Bounds on the magnetization curve of the spin-1 Heisenberg antiferromagnet on the anisotropic kagome lattice, J = (1/3, 1)

Spins 1 sit on the infinite anisotropic kagome lattice. Its 2D cell has three sites (A, B1, B2), and B1(0,1) is B1 shifted by (0,1) cells. Each cell's six bonds form two symmetry classes:
class 1, J₁ = 1/3: A–B1, A–B1(0,1), A–B2, A–B2(−1,1) (making a connected net)
class 2, J₂ = 1: B1–B2, B1–B2(−1,0) (making chains)
H = Σ J Sᵢ·Sⱼ − h Σ Sᶻᵢ counts each bond once, with ħ = 1. Bound the ground-state energy per site e at every h ≥ 0, and the field h* at which all spins become polarized.

Decimal bounds and ranges are rounded outwards (lower ends down, upper ends up), the cone's coefficient of sin²θ up and its highest h down. Gaps and the trial energy's size come from the rounded bounds.

Let c₁, c₂ be the mean of ⟨S·S⟩ over each class, and m that of ⟨Sᶻ⟩, which by site letter is m = (1/3)m(A) + (2/3)m(B). Then e = (4/9)c₁ + (2/3)c₂ − hm. A piece with total spin T has Tᶻ ≤ T, so any rising line under its levels, plotted against T, is an operator inequality in Tᶻ. Averaged over the piece's symmetry copies, it holds for these means in any state. S₁, S₂, … are a piece's spins as listed, and a sum of spins shares its letter with its quantum number.

The bond A–B1 has levels −2, −1, 1 at T = 0, 1, 2, so c₁ ≥ max[−2, m(A) + m(B) − 2, 2m(A) + 2m(B) − 3].
The bond B1–B2 likewise gives c₂ ≥ max[−2, 2m(B) − 2, 4m(B) − 3].
(a) On the triangle {A, B1, B2}, T = S₁+S₂+S₃ gives S₁·S₂ + S₁·S₃ + S₂·S₃ = (1/2)T(T+1) − 3. Its lowest level for each T is −3, −2, 0, 3 at T = 0, 1, 2, 3, and Tᶻ averages to m(A) + 2m(B). So
  2c₁ + c₂ ≥ max[−3, m(A) + 2m(B) − 3, 2m(A) + 4m(B) − 4, 3m(A) + 6m(B) − 6].
(b) On the two-arm star {B1, B2, B2(−1,0)}, K = S₂+S₃ and T = S₁+K give S₁·K = (1/2)T(T+1) − (1/2)K(K+1) − 1. Its lowest level for each T is −2, −3, −1, 2 at T = 0, 1, 2, 3, and Tᶻ averages to 3m(B). So
  2c₂ ≥ max[−3, 6m(B) − 5, 9m(B) − 7].
(c) On the tailed triangle {B1, B2(−1,0), A, B2}, K = S₃+S₄, L = S₂+K and T = S₁+L give 2S₁·L + S₃·S₄ = T(T+1) − L(L+1) + (1/2)K(K+1) − 4. Its lowest level for each T is −6, −7, −7, −1, 7 at T = 0, 1, 2, 3, 4, and Tᶻ averages to m(A) + 3m(B). So
  3c₁ + 4c₂ ≥ max[−7, 6m(A) + 18m(B) − 19, 8m(A) + 24m(B) − 25].

Minimizing e under these, with c₁ ≤ 1, c₂ ≤ 1, |m(A)| ≤ 1 and |m(B)| ≤ 1, gives a broken line:
h | optimal c₁, c₂ | optimal m(A), m(B) | e ≥
0 to 2/3 | −1/3, −3/2 | 1/3, 1/4 | −31/27 − (5/18)h
2/3 to 4/3 | −1/4, −3/2 | 1/2, 1/4 | −10/9 − (1/3)h
4/3 to 8/3 | 1/4, −3/2 | 1, 1/4 | −8/9 − (1/2)h
8/3 to 14/3 | 1/2, −1 | 1, 1/2 | −4/9 − (2/3)h
above 14/3 | 1, 1 | 1, 1 | 10/9 − h
As e is concave in h, and its slope is at least −1, only the corners need proof, each by a positive combination of the inequalities:
  h = 0: e = (2/27)c₂ + (4/27)(3c₁ + 4c₂) ≥ −1/9 − 28/27 = −31/27
  h = 2/3: e = (2/9)(2c₁ + c₂ − m(A) − 2m(B)) + (4/9)c₂ ≥ −2/3 − 2/3 = −4/3
  h = 4/3: e = (2/9)(2c₁ + c₂ − 2m(A) − 4m(B)) + (4/9)c₂ ≥ −8/9 − 2/3 = −14/9
  h = 8/3: e = (4/9)(−m(A)) + (4/9)(c₂ − 2m(B)) + (2/9)(2c₁ + c₂ − 2m(A) − 4m(B)) ≥ −4/9 − 8/9 − 8/9 = −20/9
  h = 14/3: e = (8/9)(−m(A)) + (4/9)(c₂ − 4m(B)) + (2/9)(2c₁ + c₂ − 3m(A) − 6m(B)) ≥ −8/9 − 4/3 − 4/3 = −32/9

Trial states give upper bounds. In the cone state the spins have azimuth 0° at A, 100° at B1, 260° at B2 in every cell, and one polar angle θ. So e ≤ −0.7036 sin²θ + (10/9) cos²θ − h cos θ, which is least at cos θ ≈ 0.2755 h, up to 1.
State 1 has B1 down and the rest up: c₁ = 0, c₂ = −1 and m = 1/3, so e ≤ −2/3 − (1/3)h.
State 2 has all spins up: c₁ = 1, c₂ = 1 and m = 1, so e ≤ 10/9 − h.

The pieces are added one at a time below. Gaps are relative to 0.703, the size of the trial energy at h = 0. The last column is what the inequalities allow once e is at most the trial energy, before that is rounded.
h | e ≥ from bonds | with (a) | with (b) | with (c) | e ≤ | gap | m over its saturated value
0 | −2.223 | −1.556 | −1.334 | −1.149 | −0.703 (cone) | 63% | ≤ 0.57
1 | −2.223 | −1.667 | −1.445 | −1.445 | −1.000 (state 1) | 63% | ≤ 0.70
2 | −2.445 | −2.000 | −1.889 | −1.889 | −1.333 (state 1) | 79% | 0.09 to 0.84
3 | −2.778 | −2.445 | −2.445 | −2.445 | −1.943 (cone) | 71% | 0.26 to 0.97
4 | −3.334 | −3.112 | −3.112 | −3.112 | −2.888 (state 2) | 32% | 0.50 to 1.00

Above h = 14/3 the lower bound equals the polarized state's energy, so h* ≤ 14/3 < 4.667. The cone is lower than that state up to h = 3.629. Small tilts εu, with u = 0, 1, −1 on A, B1, B2, do better. As Σ(uᵢ − uⱼ)² is 4 and 8 by class, they change a cell's energy by ε²/2 times hΣSᵢuᵢ² − ΣJSᵢSⱼ(uᵢ − uⱼ)² = 2h − 28/3, which is negative for h < 14/3. So h* = 14/3 exactly.